Intensity-dependent Rabi model with a Stark term: which of two sectors lies lower

A doublet (σz = ±1, σ₊ = σ₋† = |↑⟩⟨↓|) couples to an untruncated oscillator a. In units of a's quantum,
H = a†a + 0.1σz + 0.25σz a†a + 0.2(a√(a†a) + √(a†a)a†)(σ₊ + σ₋).
E₁ is the lowest energy among the states that H connects to |0,↓⟩ (no quanta), and E₂ the same for |0,↑⟩. Enclose E₂ − E₁.

Bounds are rounded outwards (lower ones down, upper ones up), and pivots are rounded down. Gaps come from the printed numbers.

First sector. a√(a†a)σ₊ annihilates |0,↓⟩, and √(a†a)a†σ₊ and √(a†a)a†σ₋ alternately generate |0,↓⟩, |1,↑⟩, |2,↓⟩, |3,↑⟩, |4,↓⟩, …. In this chain d(n) = ⟨n|H|n⟩ and β(n) = ⟨n−1|H|n⟩², counting sites from 0.
|2j,↓⟩: d(2j) = 2j − 0.1 − 0.25(2j) = 1.5j − 0.1, β(2j) = 0.04(2j)².
|2j+1,↑⟩: d(2j+1) = (2j+1) + 0.1 + 0.25(2j+1) = 2.5j + 1.35, β(2j+1) = 0.04(2j+1)².
Thus d = −0.1, 1.35, 1.4, 3.85, 2.9, 6.35, 4.4, 8.85, … and β = 0, 0.04, 0.16, 0.36, 0.64, 1, 1.44, 1.96, ….

Second sector. a√(a†a)σ₋ annihilates |0,↑⟩, and √(a†a)a†σ₋ and √(a†a)a†σ₊ alternately generate |0,↑⟩, |1,↓⟩, |2,↑⟩, |3,↓⟩, |4,↑⟩, ….
|2j,↑⟩: d(2j) = 2j + 0.1 + 0.25(2j) = 2.5j + 0.1, β(2j) = 0.04(2j)².
|2j+1,↓⟩: d(2j+1) = (2j+1) − 0.1 − 0.25(2j+1) = 1.5j + 0.65, β(2j+1) = 0.04(2j+1)².
Thus d = 0.1, 0.65, 2.6, 2.15, 5.1, 3.65, 7.6, 5.15, … and β = 0, 0.04, 0.16, 0.36, 0.64, 1, 1.44, 1.96, ….

In the first sector, ψ = (20, −3, 1) has Σψ² = 410 and Σdψ² = −40 + 12.15 + 1.4 = −26.45, and the links subtract 2(60√0.04 + 3√0.16) ≥ 26.4, so ⟨H⟩ ≤ (−26.45 − 26.4)/410 ≤ −0.128. For any weight q > 0, a link can lower the energy by at most qψ(n)² + (β/q)ψ(n−1)², by a completed square. So H ≥ diag R, with R(n) = d(n) − q(n) − β(n+1)/q(n+1) and q(0) = 0. In the second sector, q(2j) = 2j and q(2j+1) = 0.64(2j+1) give
R(2j) = 2.5j + 0.1 − 2j − 0.0625(2j+1) = 0.375j + 0.0375,
R(2j+1) = 1.5j + 0.65 − 0.64(2j+1) − 0.04(2j+2) = 0.14j − 0.07.
Beyond site 3, R(n) ≥ R(5) = 0.21 ≥ x = 0.027, so there the pivots of H − x, eliminated inwards by p(n) = d(n) − x − β(n+1)/p(n+1), are at least q(n). From q(4) = 4, rounding down:
p(3): 2.123 − 0.64/4 → 1.963
p(2): 2.573 − 0.36/1.963 → 2.389
p(1): 0.623 − 0.16/2.389 → 0.556
p(0): 0.073 − 0.04/0.556 → 0.001
All are positive, so E₂ ≥ 0.027 > −0.128 ≥ E₁.

Conversely, for E₂, ψ = (20, −7, 1) has Σψ² = 450 and Σdψ² = 40 + 31.85 + 2.6 = 74.45, and the links subtract 2(140√0.04 + 7√0.16) ≥ 61.6, so ⟨H⟩ ≤ (74.45 − 61.6)/450 ≤ 0.029. For E₁, q(2j) = 0.64(2j) and q(2j+1) = 0.64(2j+1) give
R(2j) = 1.5j − 0.1 − 0.64(2j) − 0.0625(2j+1) = 0.095j − 0.1625,
R(2j+1) = 2.5j + 1.35 − 0.64(2j+1) − 0.0625(2j+2) = 1.095j + 0.585.
Beyond site 3, R(n) ≥ R(4) = 0.0275 ≥ x = −0.131, and from q(4) = 2.56:
p(3): 3.981 − 0.64/2.56 → 3.731
p(2): 1.531 − 0.36/3.731 → 1.434
p(1): 1.481 − 0.16/1.434 → 1.369
p(0): 0.031 − 0.04/1.369 → 0.001
Hence 0.155 ≤ E₂ − E₁ ≤ 0.029 + 0.131 = 0.16.

With more digits, and the two gaps' sum relative to the splitting of about 0.157:
last site kept | E₁ | E₂ | both gaps/splitting | decided | time
1 | [−0.1296, −0.1270] | [0.0264, 0.0350] | 0.071 | yes | 7 ms
2 | [−0.12941, −0.12910] | [0.02792, 0.02849] | 0.0056 | yes | 7 ms
3 | [−0.1292490, −0.1292390] | [0.027937, 0.027983] | 3.6e-4 | yes | 7 ms
4 | [−0.1292483, −0.1292472] | [0.0279454, 0.0279479] | 2.3e-5 | yes | 6 ms
So 0.1571926 ≤ E₂ − E₁ ≤ 0.1571962 from the last row, against 0.2 without the coupling. The last row's upper states have ⟨a†a⟩ ≈ 0.0243 and ⟨σz⟩ ≈ −0.958, against ⟨a†a⟩ ≈ 0.122 and ⟨σz⟩ ≈ 0.770 (uncertified).

With the couplings scaled by λ:
λ | E₂ − E₁
0.25 | [0.197, 0.198]
0.5 | [0.188, 0.189]
0.75 | [0.175, 0.176]
1 | [0.157, 0.158]
1.25 | [0.134, 0.135]
1.5 | [0.108, 0.109]
2 | [0.0477, 0.0478]